Do 6dπ and 6fπ cross in BLi⁷⁺?

An electron in ℝ³ has H = −½Δ − 5/r_A − 3/r_B in atomic units, with A and B fixed R apart. In ξ = (r_A+r_B)/R and η = (r_B−r_A)/R, the level 6dπ has axial angular momentum m = 1, 3 nodes in ξ and one node in η, and 6fπ has m = 1, 2 nodes in ξ and 2 nodes in η (the names are those of the united atom). Are their energies E(R) ever equal?

Bounds are rounded outwards (lower ones down, upper ones up). The column "apart by at least" and the percentage come from the printed bounds.

6dπ starts from charge 8's 6d as −8/9 − (8/189)R². 5pπ and 6dπ never cross, so at large R they end at −1/2 (n = 5 on A) and −25/72 (n = 6 on A), 6dπ with parabolic numbers n₁ = 3, n₂ = 1. There it is about −25/72 − 3/R + 54/(5R²).
6fπ starts from charge 8's 6f as −8/9 − (4/189)R². 4pπ, 5dπ and 6fπ never cross, so at large R they end at −25/32 (n = 4 on A), −1/2 (n = 5 on A) and −25/72 (n = 6 on A), 6fπ with parabolic numbers n₁ = 2, n₂ = 2. There it is about −25/72 − 3/R.
These series put 6dπ lower at small R and 6fπ lower at large R.

With E = −2p²/R², 2r_Ar_B(H−E) is the sum of X = −∂(ξ²−1)∂ + 1/(ξ²−1) + p²(ξ²−1) − 8Rξ on ξ > 1 and Y = −∂(1−η²)∂ + 1/(1−η²) + p²(1−η²) − 2Rη on |η| < 1. 6dπ pairs X's fourth eigenvalue α with Y's second β, and 6fπ the third with the third. As α + β grows with p and vanishes at the level, a level is above a trial energy exactly when its α + β > 0 there. On Laguerre and Legendre series, X and Y are diagonal plus a sum of squares. Dropping the squares beyond a cut gives exact floors under α and β, and zeroing the coefficients beyond it gives ceilings.
At R = 0.5 and p = 0.3345, 6dπ has α ≤ −6.086 and β ≤ 6.077, so α + β ≤ −0.009; 6fπ has α ≥ −12.047 and β ≥ 12.068, so α + β ≥ 0.021. So 6dπ < −2(0.3345/0.5)² < 6fπ.
At R = 0.8 and p = 0.536, 6dπ has α ≥ −6.176 and β ≥ 6.195, so α + β ≥ 0.019; 6fπ has α ≤ −12.27 and β ≤ 12.18, so α + β ≤ −0.09. So 6fπ < −2(0.536/0.8)² < 6dπ.
Hence they cross between 0.5 and 0.8. At 0.8, cuts at N Laguerre and L Legendre terms give:
N | L | 6fπ | 6dπ | apart by at least | time
7 | 4 | [−1.08, −0.90] | [−1.28, −0.89] | overlap | 10 ms
8 | 4 | [−1.02, −0.90] | [−1.19, −0.89] | overlap | 10 ms
10 | 4 | [−0.913, −0.902] | [−1.047, −0.896] | overlap | 10 ms
12 | 4 | [−0.909, −0.902] | [−0.943, −0.896] | overlap | 20 ms
15 | 4 | [−0.9088, −0.9021] | [−0.8969, −0.8967] | 0.0052 | 20 ms
15 | 6 | [−0.90218, −0.90217] | [−0.89671, −0.89670] | 0.00546 | 20 ms

Bisecting [0.5, 0.8], with cuts that enclose each level to 1/30 of their difference before rounding:
R | 6dπ | 6fπ | lower | N, L (each the larger of the two levels')
0.6 | [−0.89685, −0.89684] | [−0.89648, −0.89647] | 6dπ | 17, 6
0.7 | [−0.8973, −0.8972] | [−0.8992, −0.8991] | 6fπ | 15, 5
0.65 | [−0.89715, −0.89714] | [−0.89777, −0.89776] | 6fπ | 16, 6
0.62 | [−0.8969895, −0.8969892] | [−0.8969802, −0.8969800] | 6dπ | 17, 6
0.64 | [−0.89710, −0.89709] | [−0.89751, −0.89750] | 6fπ | 16, 6
0.63 | [−0.89705, −0.89704] | [−0.89724, −0.89723] | 6fπ | 17, 6
0.625 | [−0.897020, −0.897019] | [−0.897110, −0.897109] | 6fπ | 17, 6
0.622 | [−0.897002, −0.897001] | [−0.897032, −0.897031] | 6fπ | 17, 6
A crossing lies in [0.62, 0.622], a range of 0.32%. The product RE falls as R grows, by the virial theorem, so the energy there is between 0.622×(−0.89701)/0.62 ≥ −0.9000 and 0.62×(−0.89698)/0.622 ≤ −0.8940, using long cuts for 6dπ's floor at 0.622 and its ceiling at 0.62.

There, uncertified, 6dπ has kinetic energy 0.901, ⟨ξ⟩ = 6.38 and ⟨η⟩ = −0.03 in its eigenfunctions of X and Y, and 6fπ has 0.913, 8.35 and −0.02, so the slopes differ by 0.012/0.620 ≈ 0.019. Both have m = 1, yet the non-crossing rule fails, because α is a further conserved quantity: about −6.12 for 6dπ and −12.1 for 6fπ.

Since RE falls, on a stretch [x, y] the difference 6dπ − 6fπ is at least (y × 6dπ's floor at y − x × 6fπ's ceiling at x)/y:
on [1.434, 1.5], (1.434×0.924 − 1.5×0.873)/1.5 ≥ 0.0103;
on [1.377, 1.434], (1.377×0.922 − 1.434×0.876)/1.434 ≥ 0.00935;
on [1.328, 1.377], (1.328×0.92 − 1.377×0.879)/1.377 ≥ 0.00826;
on [1.285, 1.328], (1.285×0.919 − 1.328×0.881)/1.328 ≥ 0.00824;
on [1.247, 1.285], (1.247×0.917 − 1.285×0.883)/1.285 ≥ 0.00688;
on [1.213, 1.247], (1.213×0.916 − 1.247×0.885)/1.247 ≥ 0.00602;
on [1.182, 1.213], (1.182×0.915 − 1.213×0.886)/1.213 ≥ 0.00561;
on [0.8, 0.8006], (0.8×0.9021 − 0.8006×0.8967)/0.8006 ≥ 0.00472.
With 37 more such stretches, not shown, that excludes a crossing from 0.8 to 1.5.